Building the Kantorovich potential of three atoms on 7 sites of a triangular lattice

A finite lattice model has three atoms, at most one per site. Along two unit vectors at 60°, the sites are A (2,0), B (1,1), C (2,1), D (3,1), E (0,2), F (0,3), G (1,3):

    A
   B C D
  E
   F G

The soft-core pair energy 200/(1 + r⁶/8) is rounded to w = 178, 46, 22, 5 at squared distances r² = 1, 3, 4, 7. The mean occupations are ρ = A 0.7, B 0.5, C 0.5, D 0.5, E 0.3, F 0.2, G 0.3. A plan is a mixture of configurations (lists of occupied sites) with these means, and V is the least mean repulsion of any plan. No quantum state with these occupations has less.

The pair energies are
    B   C   D   E   F   G
A 178 178  46  22   5   5
B     178  22 178  46  22
C         178  46  22  46
D               5   5  22
E                 178  46
F                     178

Given any potential u on the sites, call a configuration's repulsion minus its sum of u its net energy. If c is the lowest of the 35 net energies, averaging gives V ≥ c + Σ u_i ρ_i. Start from u = 0. The lowest configuration is ADF, so V ≥ c = 46 + 5 + 5 = 56.

If every lowest configuration has at most k atoms in a set S, but ρ(S) > k, raising u on S by δ gains δ(ρ(S) − k), until a fuller configuration ties. Each step scans many sets for an S with a large gain. It lists the configurations that are lowest, then one that ties with them soonest and its present net energy.
1. S = ABC has ρ = 1.7 but gets 1 from ADF. ABG has 2 there, at 205, so δ = 149. Now u = (149, 149, 149, 0, 0, 0, 0), c = −93, V ≥ 160.3.
2. S = BCE has ρ = 1.3 but gets at most 1 from ABG, ACF, ADF. ACE has 2 there, at 246 − 149 − 149 = −52, so δ = 41. Now u = (149, 190, 190, 0, 41, 0, 0), c = −134, V ≥ 172.6.
3. S = ABCD has ρ = 2.2 but gets 2 from ABG, ACE, ACF, BCF, BCG. ABD has 3 there, at 246 − 149 − 190 = −93, so δ = 41. Now u = (190, 231, 231, 41, 41, 0, 0), c = −216, V ≥ 180.8.
4. S = DEFG has ρ = 1.3 but gets 1 from ABD, ABG, ACE, ACF, BCF, BCG. BDG has 2 there, at 66 − 231 − 41 = −206, so δ = 10. Now u = (190, 231, 231, 51, 51, 10, 10), c = −226, V ≥ 183.8.

The lowest configurations can now be mixed into ρ, and such a plan attains the bound:
probability | configuration | repulsion | sum of u
0.3 | ACE | 178 + 22 + 46 = 246 | 472
0.3 | BDG | 22 + 22 + 22 = 66 | 292
0.2 | ABD | 178 + 46 + 22 = 246 | 472
0.2 | ACF | 178 + 5 + 22 = 205 | 431
Hence V = 0.3·246 + 0.3·66 + 0.2·246 + 0.2·205 = 183.8, which is 138.42 below the mean field, Σ_{i<j} w_ij ρ_i ρ_j = 322.22. Relative to that 138.42, the gap was 92% initially, 17% after step 1, 8.1% after step 2 and 2.2% after step 3.